Delsarte–Yudin bounds for 30 pure states on ℂP² with the frame potential (1 − r²)^(7/2)

N = 30 pure states of a system with 3 levels act as classical particles. Unit vectors x and y have the distance r = √(1 − |⟨x,y⟩|²). The energy E sums (1 − r²)^(7/2) over all 435 pairs, and E₀ is its minimum. Particles may coincide.

Bounds are rounded outwards (lower ones down, upper ones up). Gaps and the slack on the trial come from the printed bounds.

With t = |⟨x,y⟩|², a pair has f(t) = t^(7/2). The zonal polynomials of ℂP² are P₁ = (3t − 1)/2, P₂ = (10t² − 8t + 1)/3, P₃ = (35t³ − 45t² + 15t − 1)/4, P₄ = (126t⁴ − 224t³ + 126t² − 24t + 1)/5, P₅ = (462t⁵ − 1050t⁴ + 840t³ − 280t² + 35t − 1)/6, … By the addition theorem, each structure factor S_k = 1 + (1/15) Σ_pairs P_k(t) is a sum of squares. For h = Σ c_k P_k,
E = 450 c₀ − 15 h(1) + Σ_pairs (f − h) + 15 Σ_(k≥1) c_k S_k,
so E₀ ≥ 450 c₀ − 15 h(1) if h ≤ f and c₁, c₂, … ≥ 0. Numerically f = 0.0808 + 0.348 P₁ + 0.392 P₂ + 0.164 P₃ + 0.0168 P₄ − 0.00139 P₅ + 0.000287 P₆ − (8.57×10⁻⁵) P₇ + … The negative P₅ term rules out h = f.

Linear programs find h, and interval arithmetic proves h ≤ f. The dual optimum (uncertified) gives a particle w partners at each contact point t, and its first negative S_k shows the least degree worth trying next.
degree | t (w) with w ≥ 0.01 | f(t) | lower bound | next S_k ≤ −0.002 (k ≤ 20) | seconds
1 | 0.31 (29) | 0.017 | 7.2 | S₂ = −4.0 | 0.04
2 | 0 (8.8), 0.444 (20.3) | 0, 0.058 | 17.77 | S₃ = −1.9 | 0.04
3 | 0.11 (14.8), 0.518 (14.2) | 0.0004, 0.1 | 21.483 | S₆ = −0.080 | 0.05
6 | 0 (0.21), 0.113 (14.6), 0.519 (14.2) | 0, 0.0005, 0.101 | 21.489 | – | 0.06

The best of 300 descents has, numerically, 8 kinds of site, with t from 0.008 to 0.607. Its S_k start 2.6×10⁻⁵, 0.00012, 0.0051, 1.1, 2.2, 0.50, 0.61. Its verified energy gives 21.489 ≤ E₀ ≤ 21.607. Random positions average 35.15, so the correlation energy (the amount that the upper bound saves) is 13.54. Relative to the correlation energy, the gap is 106% at degree 1, 28% at 2, 0.92% at 3 and 0.87% at 6.

A short certificate is exactly
h = 0.07847 + 0.337 P₁ + 0.3684 P₂ + 0.1386 P₃,
with h ≤ f proved on 13 subintervals. It has h(1) = 0.92247 against f(1) = 1, so E₀ ≥ 21.474. Its slack on the trial is 0.133. From unrounded values, the S_k supply 8.7% of that, including S₃ (8.1%). The table shares out the rest, assigning the trial's pairs to the nearest local minimum of f − h.
t | P₁, P₂, P₃ | f | h | pairs | share of slack
0.11 | −0.335, 0.08, 0.038 | 0.00044 | 0.00044 | 231 | 54.7%
0.518 | 0.277, −0.154, −0.11 | 0.10004 | 0.10000 | 204 | 36.6%

The same h gives E₀ ≥ 0.039235N² − 0.461235N for every N.
N | lower | upper
28 | 17.845 | 17.988
29 | 19.620 | 19.756
30 | 21.474 | 21.607
31 | 23.406 | 23.565
32 | 25.417 | 25.593